Three lower bounds compared for a hindered plane rotor

(a) A plane rotor has H = −d²/dθ² + V with V = (1/5) cos θ − (1/20) cos 2θ, on 2π-periodic functions and in units of its rotational constant. E₀ is its lowest energy. Bound E₀ by a solvable potential, by a factorization and by Temple's inequality.
(b) As in (a), with V = cos θ − (1/20) cos 2θ.

Bounds are rounded outwards (lower ones down, upper ones up), and energy variances are rounded up. Gaps, percentages and ratios of misses come from the rounded numbers as printed.

(a) The ground state has no node, so work among states even in θ. With c = cos θ ∈ [−1, 1], V = −c²/10 + c/5 + 1/20.

Without V, level n is n². Since
  V + 1/4 = −c²/10 + c/5 + 3/10 = (c + 1)(3/10 − c/10) ≥ 0
min–max gives E₀ ≥ −1/4.

For real W(θ), integrating ‖ψ′ + Wψ‖² by parts gives H = A†A + U, with A = d/dθ + W and U = V + W′ − W². As A†A ≥ 0, E₀ ≥ inf U, and a number lies under U if the difference can be written with no negative term. With W = a sin θ, U = (a² − 1/10)c² + (a + 1/5)c + 1/20 − a², and inf U is largest near a = −0.200. For W = −(1/5) sin θ,
  W′ = −c/5 and W² = 1/25 − c²/25
  U = 1/100 − 3c²/50
  U + 1/20 = 3/50 − 3c²/50 = (3/50)(1 − c²) ≥ 0
so E₀ ≥ −1/20 = −0.05.

Let E₁ be the next level in this sector. Without V, level n is n². Since
  V + 1/4 = −c²/10 + c/5 + 3/10 = (c + 1)(3/10 − c/10) ≥ 0
min–max gives E₁ ≥ 1 − 1/4 = 3/4. If E₁ ≥ ρ, then (H − E₀)(H − ρ) ≥ 0, so a state of mean energy η < ρ and variance σ² gives Temple's bounds η − σ²/(ρ − η) ≤ E₀ ≤ η.

For ψ = 1 − c/4, Hψ = c³/40 − 3c²/20 − c/16 + 1/20. Averaging over the normalized measure, ⟨cⁿ⁺²⟩/⟨cⁿ⟩ = (n + 1)/(n + 2) and odd moments vanish, so ⟨c²⟩ = 1/2, ⟨c⁴⟩ = 3/8 and ⟨c⁶⟩ = 5/16. Then
  ‖ψ‖² = ⟨c²/16 − c/2 + 1⟩ = 1/32 + 1 = 33/32
  (ψ, Hψ) = ⟨−c⁴/160 + c³/16 − 43c²/320 − 3c/40 + 1/20⟩ = −3/1280 − 43/640 + 1/20 = −5/256
  ‖Hψ‖² = ⟨c⁶/1600 − 3c⁵/400 + 31c⁴/1600 + 17c³/800 − 71c²/6400 − c/160 + 1/400⟩ = 1/5120 + 93/12800 − 71/12800 + 1/400 = 113/25600
so η = (−5/256)/(33/32) = −5/264 and σ² = (113/25600)/(33/32) − (5/264)² < 0.00393. Thus E₀ ≥ −5/264 − 0.00393/(3/4 + 5/264) > −0.0241.

So −0.0241 ≤ E₀ ≤ −0.0189, a gap of 2.3% of the zero-point energy (0.229). Numerically (uncertified) E₀ ≈ −0.02070. On the same scale the lower bounds −0.2500, −0.0500 and −0.0241 miss it by 100%, 13% and 1.5%, and the upper by 0.79%. Here Temple's inequality comes 0.0293/0.0034 ≈ 8.6 times closer than the factorization.

(b) With c = cos θ ∈ [−1, 1], V = −c²/10 + c + 1/20.

Without V, level n is n². Since
  V + 21/20 = −c²/10 + c + 11/10 = (c + 1)(11/10 − c/10) ≥ 0
min–max gives E₀ ≥ −21/20.

With W = (bc + a) sin θ, U = b²c⁴ + 2abc³ + (a² − b² + 2b − 1/10)c² + (−2ab + a + 1)c − a² − b + 1/20, and inf U is largest near a = −0.755 and b = −0.116. For W = (−9c/80 − 3/4) sin θ,
  W′ = −9c²/40 − 3c/4 + 9/80 and W² = −81c⁴/6400 − 27c³/160 − 3519c²/6400 + 27c/160 + 9/16
  U = 81c⁴/6400 + 27c³/160 + 1439c²/6400 + 13c/160 − 2/5
  U + 33/80 = (c + 1)[(121/1280)(c + 4/11)² + c²(81c/6400 + 197/3200)] ≥ 0
so E₀ ≥ −33/80 = −0.4125.

Without V, level n is n². Since
  V + 21/20 = −c²/10 + c + 11/10 = (c + 1)(11/10 − c/10) ≥ 0
min–max gives E₁ ≥ 1 − 21/20 = −1/20 > −1/16.

For ψ = 1 − 7c/8 + c²/4, Hψ = −c⁴/40 + 27c³/80 + 3c²/80 + 13c/160 − 9/20. Averaging over the normalized measure, ⟨cⁿ⁺²⟩/⟨cⁿ⟩ = (n + 1)/(n + 2) and odd moments vanish, so ⟨c²⟩ = 1/2, ⟨c⁴⟩ = 3/8, ⟨c⁶⟩ = 5/16 and ⟨c⁸⟩ = 35/128. Then
  ‖ψ‖² = ⟨c⁴/16 − 7c³/16 + 81c²/64 − 7c/4 + 1⟩ = 3/128 + 81/128 + 1 = 53/32
  (ψ, Hψ) = ⟨−c⁶/160 + 17c⁵/160 − 199c⁴/640 + 13c³/40 − 187c²/1280 + 19c/40 − 9/20⟩ = −1/512 − 597/5120 − 187/2560 − 9/20 = −657/1024
  ‖Hψ‖² = ⟨c⁸/1600 − 27c⁷/1600 + 717c⁶/6400 + 17c⁵/800 + 63c⁴/800 − 381c³/1280 − 139c²/5120 − 117c/1600 + 81/400⟩ = 7/40960 + 717/20480 + 189/6400 − 139/10240 + 81/400 = 10389/40960
so η = (−657/1024)/(53/32) = −657/1696 and σ² = (10389/40960)/(53/32) − (657/1696)² < 0.00308. Thus E₀ ≥ −657/1696 − 0.00308/(−1/16 + 657/1696) > −0.39687.

So −0.39687 ≤ E₀ ≤ −0.38738, a gap of 1.4% of the zero-point energy (0.662). Numerically (uncertified) E₀ ≈ −0.387812. On the same scale the lower bounds −1.05000, −0.41250 and −0.39687 miss it by 100%, 3.7% and 1.4%, and the upper by 0.065%. Here Temple's inequality comes 0.024688/0.009058 ≈ 2.7 times closer than the factorization.